Ground-state bootstrap of a triangle of quartic oscillators

On the whole of ℝ³, with ħ = 1, H = ½(p_x² + p_y² + p_z²) + V and
  V = (x² + y² + z²) + (x⁴ + y⁴ + z⁴) + 0.5(x² − z²)² + 0.1[(x − y)⁴ + (y − z)⁴].
Bound the ground energy E₀ on both sides.

Bounds, including derived ones, are rounded outwards (lower ones down, upper ones up). Widths, growth factors and percentages come from the printed numbers, and keep two significant digits.

Expanded, V = 1.6x⁴ − 0.4x³y + 0.6x²y² − x²z² − 0.4xy³ + 1.2y⁴ − 0.4y³z + 0.6y²z² − 0.4yz³ + 1.6z⁴ + x² + y² + z². The ground state is invariant under (x, y, z) → (−x, −y, −z) and (x, z) → (z, x). The partial derivatives of V are
  V_x = 6.4x³ − 1.2x²y + 1.2xy² − 2xz² − 0.4y³ + 2x
  V_y = −0.4x³ + 1.2x²y − 1.2xy² + 4.8y³ − 1.2y²z + 1.2yz² − 0.4z³ + 2y
  V_z = −2x²z − 0.4y³ + 1.2y²z − 1.2yz² + 6.4z³ + 2z
Stationarity, ⟨[H, O]⟩ = 0, gives
  O = xp_x: ⟨p_x²⟩ = 6.4⟨x⁴⟩ − 1.2⟨x³y⟩ + 1.2⟨x²y²⟩ − 2⟨x²z²⟩ − 0.4⟨xy³⟩ + 2⟨x²⟩
  O = yp_y: ⟨p_y²⟩ = −0.4⟨x³y⟩ + 1.2⟨x²y²⟩ − 1.2⟨xy³⟩ + 4.8⟨y⁴⟩ − 1.2⟨y³z⟩ + 1.2⟨y²z²⟩ − 0.4⟨yz³⟩ + 2⟨y²⟩
  O = xp_y − yp_x: −0.4⟨x⁴⟩ − 5.2⟨x³y⟩ + 3.6⟨xy³⟩ − 1.2⟨xy²z⟩ + 3.2⟨xyz²⟩ − 0.4⟨xz³⟩ + 0.4⟨y⁴⟩ = 0
  O = yp_z − zp_y: 0.4⟨x³z⟩ − 3.2⟨x²yz⟩ + 1.2⟨xy²z⟩ − 0.4⟨y⁴⟩ − 3.6⟨y³z⟩ + 5.2⟨yz³⟩ + 0.4⟨z⁴⟩ = 0
So E₀ = ⟨ε⟩, with ε = 4.8x⁴ − 1.2x³y + 1.8x²y² − 3x²z² − 1.2xy³ + 3.6y⁴ − 1.2y³z + 1.8y²z² − 1.2yz³ + 4.8z⁴ + 2x² + 2y² + 2z².

Every state has ⟨O†O⟩ ≥ 0, and the ground state also has ⟨O†[H, O]⟩ ≥ 0, as O cannot lower its energy. For O = ∂_x + W, with a polynomial W, these are ⟨P⟩ ≥ 0 and ⟨N⟩ ≥ 0, where
  P = xV_x + W² − W_x, N = ½V_xx − 2WV_x + 0.5|∇W|², and likewise in the other variables.

From below:
  O = ∂_x + 1.9x − 0.1y: P₁ = 6.4x⁴ − 1.2x³y + 1.2x²y² − 2x²z² − 0.4xy³ + 5.61x² − 0.38xy + 0.01y² − 1.9
  O = ∂_y − 0.1x + 2y − 0.1z: P₂ = −0.4x³y + 1.2x²y² − 1.2xy³ + 4.8y⁴ − 1.2y³z + 1.2y²z² − 0.4yz³ + 0.01x² − 0.4xy + 0.02xz + 6y² − 0.4yz + 0.01z² − 2
  O = ∂_z − 0.1y + 1.9z: P₃ = −2x²z² − 0.4y³z + 1.2y²z² − 1.2yz³ + 6.4z⁴ + 0.01y² − 0.38yz + 5.61z² − 1.9
  ε − 0.5P₁ − 0.5P₂ − 0.5P₃ = 1.6x⁴ − 0.4x³y + 0.6x²y² − x²z² − 0.4xy³ + 1.2y⁴ − 0.4y³z + 0.6y²z² − 0.4yz³ + 1.6z⁴ − 0.81x² + 0.39xy − 0.01xz − 1.01y² + 0.39yz − 0.81z² + 2.9
This equals 2.41 + vᵀGv, where the positive pivots of G's Gaussian elimination show that it is a sum of squares:
  v = (z², yz, y², xz, xy, x², 1), G = [1.6, −0.2, 0.16, 0, −0.07, −0.59, −0.405; −0.2, 0.28, −0.2, 0.07, 0.026, −0.07, 0.195; 0.16, −0.2, 1.2, −0.026, −0.2, 0.16, −0.505; 0, 0.07, −0.026, 0.18, 0.07, 0, −0.005; −0.07, 0.026, −0.2, 0.07, 0.28, −0.2, 0.195; −0.59, −0.07, 0.16, 0, −0.2, 1.6, −0.405; −0.405, 0.195, −0.505, −0.005, 0.195, −0.405, 0.49], pivots ≈ 1.6, 0.26, 1.1, 0.16, 0.21, 1.1, 0.018
Hence E₀ ≥ 2.41.

From above:
  O = ∂_x + 3x: N₄ = −38.4x⁴ + 7.2x³y − 7.2x²y² + 12x²z² + 2.4xy³ − 2.4x² − 1.2xy + 0.6y² − z² + 5.5
  O = ∂_y + 2.7y: N₅ = 2.16x³y − 6.48x²y² + 6.48xy³ − 25.92y⁴ + 6.48y³z − 6.48y²z² + 2.16yz³ + 0.6x² − 1.2xy − 3.6y² − 1.2yz + 0.6z² + 4.645
  O = ∂_z + 3z: N₆ = 12x²z² + 2.4y³z − 7.2y²z² + 7.2yz³ − 38.4z⁴ − x² + 0.6y² − 1.2yz − 2.4z² + 5.5
  −ε − 0.2N₄ − 0.2N₅ − 0.2N₆ = 2.88x⁴ − 0.672x³y + 0.936x²y² − 1.8x²z² − 0.576xy³ + 1.584y⁴ − 0.576y³z + 0.936y²z² − 0.672yz³ + 2.88z⁴ − 1.44x² + 0.48xy − 1.52y² + 0.48yz − 1.44z² − 3.129
This equals −3.88 + vᵀGv:
  v = (z², yz, y², xy, x², 1), G = [2.88, −0.336, 0.3, 0, −0.9, −0.72; −0.336, 0.336, −0.288, 0, 0, 0.24; 0.3, −0.288, 1.584, −0.288, 0.3, −0.76; 0, 0, −0.288, 0.336, −0.336, 0.24; −0.9, 0, 0.3, −0.336, 2.88, −0.72; −0.72, 0.24, −0.76, 0.24, −0.72, 0.751], pivots ≈ 2.9, 0.30, 1.3, 0.27, 2.2, 0.021
Hence E₀ ≤ 3.88.

Give weight 1 to x, y and z and weight 2 to each momentum. Both conditions, for all O up to a total weight, and stationarity, for products of two such O, form a semidefinite program in the moments. Its least and greatest ⟨H⟩ bound E₀, and its duals are checked exactly. The width between the bounds is relative to the zero-point energy, E₀ − min V ≈ 2.98.

constraints | free moments | lower | upper | width | seconds
⟨V⟩ with position moments only | 13 | 0 | none | — | 0.02
weight 2, without ⟨O†[H, O]⟩ ≥ 0 | 12 | 2.52 | none | — | 0.02
weight 2 (13 operators) | 12 | 2.52 | 3.77 | 0.42 | 0.06
weight 3 (32 operators) | 32 | 2.9739 | 3.016 | 0.014 | 0.2
weight 4 (71 operators) | 65 | 2.976940 | 2.97741 | 1.6×10⁻⁴ | 0.9
weight 5 (140 operators) | 129 | 2.97695645 | 2.97695696 | 1.7×10⁻⁷ | 8

Trial states give E₀ ≤ 2.9828 (Hartree product) and E₀ ≤ 2.97695653 (24 oscillator states a variable). The bootstrap's upper bound passes the first at weight 4.

With constraints left out at weight 4, each bound's distance from the opposite end of the best interval, [2.97695645, 2.97695653], grows by the factor in brackets:

restriction | lower | upper
momenta appear in no product | 2.9677 (×560) | 3.76 (×1700)
⟨O†O⟩ only without momenta | 2.61 (×22000) | 3.057 (×180)
⟨O†[H, O]⟩ ≥ 0 only to weight 3, stationarity kept | 2.9739 (×180) | 3.016 (×86)
⟨O†O⟩ only to weight 3 | 2.9741 (×170) | 2.9862 (×20)
no O of weight 4 acts on x or z | 2.9745 (×150) | 3.008 (×68)

The same constraints bound other means. The further columns are uncertified.

mean of | certified at weight 4 | a loose optimum at weight 2, without ⟨O†[H, O]⟩ ≥ 0 | Hartree product state
x² | [0.21326, 0.21353] | 0.2691 | 0.21
y² | [0.21730, 0.21746] | 0.26 | 0.22
xy | [0.008973, 0.009042] | 0.0077 | 0 within 10⁻⁴
xz | [0.000589, 0.000651] | 0.00096 | 0 within 10⁻⁴
x⁴ | [0.12640, 0.12654] | 0.07322 | 0.13
p_x² | [1.18795, 1.18839] | 0.93 | 1.19

The loose optimum has ⟨x⁴⟩/⟨x²⟩² = 1.01, while the true ratio is in [2.772, 2.783]. A Gaussian with variances 0.21, 0.21 and 0.21 gives E₀ ≤ 3.0067, above the best upper bound by 1.0% of the zero-point energy. The harmonic approximation min V + ½Σω, with min V ≈ 0 and ω ≈ 1.41, 1.41, 1.41, gives 2.115, which is provably too low.